Certifying the spin gap of a C₂₂H₁₆ hydrocarbon with four hexagons in the Hubbard model

The molecule is C₂₂H₁₆, with the SMILES c1ccc(-c2cc(-c3ccccc3)c3ccccc3c2)cc1. Its 22 carbons, numbered in that order, have one π orbital each, and the 25 bonds are 1–2–…–13, 14–15–…–20, 21–22, 1–22, 4–21, 5–20, 7–14, 8–13 and 14–19. The Hamiltonian is H = −t Σ hᵢⱼ + U Σ nᵢ↑nᵢ↓, where hᵢⱼ = Σσ (c†ᵢσ cⱼσ + h.c.) hops along a bond. Here t = 1 and U = 1.5, so energies are in units of t.

For 22 π electrons in this finite lattice model, E(M) is the lowest energy with Sᶻ = M, that is, with total spin at least M. Is the ground state a singlet, and by what margin?

Bounds are rounded outwards (lower ones down, upper ones up). Gaps and percentages come from the rounded numbers.

The Hückel levels are ±2.462, ±2.146, ±2.042, ±1.664, ±1.467, ±1.181, ±1 (three times), ±0.774 and ±0.498, so 22 free electrons close a shell below a gap of 0.996. Atoms 1, 3, 5, 7, 9, 11, 13, 15, 17, 19 and 21 form one sublattice, against 11 in the other, so Lieb's theorem gives S = 0, but not the size of the gap.

Free electrons have −30.47 at M = 0 and −29.47 at M = 1. With the interaction, matrix-product states of bond dimension 200 give E(0) ≤ −23.011 and E(1) ≤ −22.160.

The trial states suggest Δ = E(1) − E(0) ≈ 0.851, but a positive lower bound on Δ needs a lower bound on E(1) above −23.011. We minimize ⟨H⟩ over moments for which ⟨A†B⟩ is a positive semidefinite matrix, and verify the dual solution in interval arithmetic. The sector enters as ⟨A†Z⟩ = 0 for Z = Σnᵢ − 22 and, for M = 1, the total Sᶻ − 1. Moments are averaged over particle–hole conjugation and the four permutations of the atoms that preserve H. Rung 0 draws A and B from 1, cᵢσ, nᵢ, nᵢ↑nᵢ↓, cᵢ↑cᵢ↓ and the spins Sᵢ, and each later rung adds a family, all together with adjoints, spin-rotated images and i ↔ j.

rung | added | moments | seconds | E(0) ≥ | E(1) ≥ | Δ ≥ | Δ ≤
0 | – | 737 and 1304 | 1.8 | −30.470 | −29.473 | −6.462 | 8.310
1 | nᵢ↓cᵢ↑ on the 22 atoms | 968 and 1777 | 3.5 | −23.535 | −22.990 | 0.021 | 1.375
2 | Sᶻᵢcⱼ↑ + S⁻ᵢcⱼ↓ on the 25 bonds | 1936 and 3795 | 24 | −23.258 | −22.572 | 0.439 | 1.098

Rung 1 is the first to prove Δ > 0, and the last bracket is 77% as wide as the expected gap. So the ground state is a singlet, and these bounds put every other spin at least 0.439 higher. The differences of each rung's two lower bounds, 0.545 and 0.686 from rung 1 on, are only estimates. At rung 1, a rotation-invariant mixture with only ⟨S²⟩ ≥ 2 has 968 moments and gives E(1) ≥ −23.535, a loss of 0.545.

Some uncertified moments at rung 2, beside the symmetry-averaged trial states', are:

moment | M = 0, optimum | M = 0, trial | M = 1, optimum | M = 1, trial
⟨Sᶻ₁⟩ | 0.000 | 0.000 | 0.040 | 0.025
⟨Sᶻ₂⟩ | 0.000 | 0.000 | 0.004 | −0.005
⟨Sᶻ₃⟩ | 0.000 | 0.000 | 0.031 | 0.021
⟨Sᶻ₄⟩ | 0.000 | 0.000 | 0.021 | 0.003
⟨Sᶻ₅⟩ | 0.000 | 0.000 | 0.043 | 0.048
⟨Sᶻ₆⟩ | 0.000 | 0.000 | 0.068 | 0.052
⟨Sᶻ₇⟩ | 0.000 | 0.000 | 0.100 | 0.148
⟨Sᶻ₈⟩ | 0.000 | 0.000 | 0.023 | 0.004
⟨h₁₂⟩ | 1.274 | 1.282 | 1.236 | 1.265
⟨h₂₃⟩ | 1.310 | 1.312 | 1.322 | 1.327
⟨h₃₄⟩ | 1.189 | 1.207 | 1.114 | 1.161
⟨h₄₅⟩ | 0.755 | 0.723 | 0.859 | 0.811
⟨h₅₆⟩ | 1.120 | 1.110 | 1.217 | 1.347
⟨h₅,₂₀⟩ | 1.256 | 1.301 | 0.960 | 0.853
⟨h₆₇⟩ | 1.287 | 1.318 | 1.052 | 0.946
⟨h₇₈⟩ | 0.782 | 0.743 | 0.940 | 0.955

For other values of U the first rungs give these lower bounds on Δ.

U | E(0) ≤ | E(1) ≤ | difference | rung 1 | rung 2
1 | −25.304 | −24.373 | 0.931 | 0.425 | 0.652
2 | −20.878 | −20.069 | 0.809 | −0.413 | 0.186
4 | −14.281 | −13.774 | 0.507 | −1.762 | −0.718
8 | −8.005 | −7.793 | 0.212 | −2.227 | −1.100
16 | −4.149 | −4.047 | 0.102 | −1.491 | −0.723